A stack of five layers of electrons and holes

Fermions with the Coulomb interaction fill parallel planes, each with density 1/(πr_s²) and a neutralizing background in that plane, with no tunnelling. In Hartree units, we bound the ground-state energy per particle, ε, for d = 15, 40 and 100.

Layer | Height z | Charge | r_s | Flavours | Principal masses
1 | 0 | −1 | 60 | 2 | 5, 10
2 | d | −1 | 50 | 2 | 2, 4
3 | 3d | 1 | 40 | 4 | 2, 4
4 | 4d | −1 | 50 | 4 | 1, 9
5 | 5d | 1 | 50 | 6 | 1

Bounds on ε are rounded outwards (lower ones down, upper ones up). Gaps and the trial's gain come from the printed numbers.

A layer with ν flavours has kinetic energy at least t = 1/(ν m r_s²), and its Fermi sea has the exchange energy −8/(3π√ν r_s), with m the masses' geometric mean and exchange reduced by the ellipse. From above, each layer is independently a sea, a polarized sea or a crystal (a polarized determinant of Gaussians on a triangular lattice). Let x be its share of the particles.

Layer | Share x | t | Exchange | Best state | Kinetic | Potential
1 | 100/757 | 0.0000196 | −0.00993 | crystal | 0.000360 | −0.01804
2 | 144/757 | 0.0000707 | −0.0119 | crystal | 0.000786 | −0.02133
3 | 225/757 | 0.0000552 | −0.0105 | crystal | 0.00106 | −0.02649
4 | 144/757 | 0.0000333 | −0.00789 | crystal | 0.00100 | −0.02119
5 | 144/757 | 0.0000667 | −0.00693 | crystal | 0.00131 | −0.02082
So Σxt = 0.00005 and ε ≤ −0.0213.

From below (Onsager, Lieb–Narnhofer), smear each charge of layer i, and its background, over a ball of radius Rᵢ, and let zᵢⱼ be the layers' distances. By Newton's theorem that can only lower repulsion, and leaves attraction alone if Rᵢ + Rⱼ ≤ zᵢⱼ. The smeared energy is positive, once the self-energies 3x/(5R) are added. A sheet's potential is −2πn|z|, so unsmearing the backgrounds costs xᵢ⟨|zᵢⱼ + h − h′| − zᵢⱼ⟩/r_s,j² for each ordered pair of layers, h and h′ being heights in their balls. Within a layer that's 18xR/(35r_s²). For hollow shells 3/5 and 18/35 become 1/2 and 2/3.

d = 15 | 1 | 2 | 3 | 4 | 5
R | 35.9 | 20.9 | 9.1 | 5.9 | 9.1
R/r_s | 0.60 | 0.42 | 0.23 | 0.12 | 0.18
self-energy | 0.00221 | 0.00546 | 0.01960 | 0.01934 | 0.01254
own background | 0.00068 | 0.00082 | 0.00087 | 0.00023 | 0.00036
Opposite charges about touch for 1–3 (35.9 + 9.1 ≤ 45), 2–3 (20.9 + 9.1 ≤ 30), 3–4 (9.1 + 5.9 ≤ 15) and 4–5 (5.9 + 9.1 ≤ 15). The overlap 1–2 (35.9 + 20.9 > 15) costs 0.00047. So ε ≥ 0.00005 − 0.05915 − 0.00296 − 0.00047, which certifies −0.0626.

d = 40 | 1 | 2 | 3 | 4 | 5
R | 50.4 | 47.4 | 23.7 | 16.3 | 23.7
R/r_s | 0.84 | 0.95 | 0.59 | 0.33 | 0.47
self-energy | 0.00157 | 0.00241 | 0.00752 | 0.00700 | 0.00482
own background | 0.00095 | 0.00185 | 0.00226 | 0.00064 | 0.00093
Opposite charges about touch for 3–4 (23.7 + 16.3 ≤ 40) and 4–5 (16.3 + 23.7 ≤ 40). The overlap 1–2 (50.4 + 47.4 > 40) costs 0.00029. So ε ≥ 0.00005 − 0.02332 − 0.00663 − 0.00029, which certifies −0.0302.

d = 100 | 1 | 2 | 3 | 4 | 5
R | 65 | 54 | 43 | 50 | 50
R/r_s | 1.1 | 1.1 | 1.1 | 1.0 | 1.0
self-energy | 0.00122 | 0.00211 | 0.00415 | 0.00228 | 0.00228
own background | 0.00123 | 0.00211 | 0.00411 | 0.00196 | 0.00196
Opposite charges about touch for 4–5 (50 + 50 ≤ 100). The overlap 1–2 costs less than 0.00001. So ε ≥ 0.00005 − 0.01204 − 0.01137 − 0.00001, which certifies −0.0234.

ε ≥ | d = 15 | d = 40 | d = 100
equal shells | −0.0689 (R = 7.5) | −0.0310 (R = 20) | −0.0245 (R = 41)
unequal shells | −0.0540 | −0.0284 | −0.0243
unequal balls | −0.0626 | −0.0302 | −0.0234
best gap/0.0214, the trial's gain over Σxt | 153% | 33% | 9.8%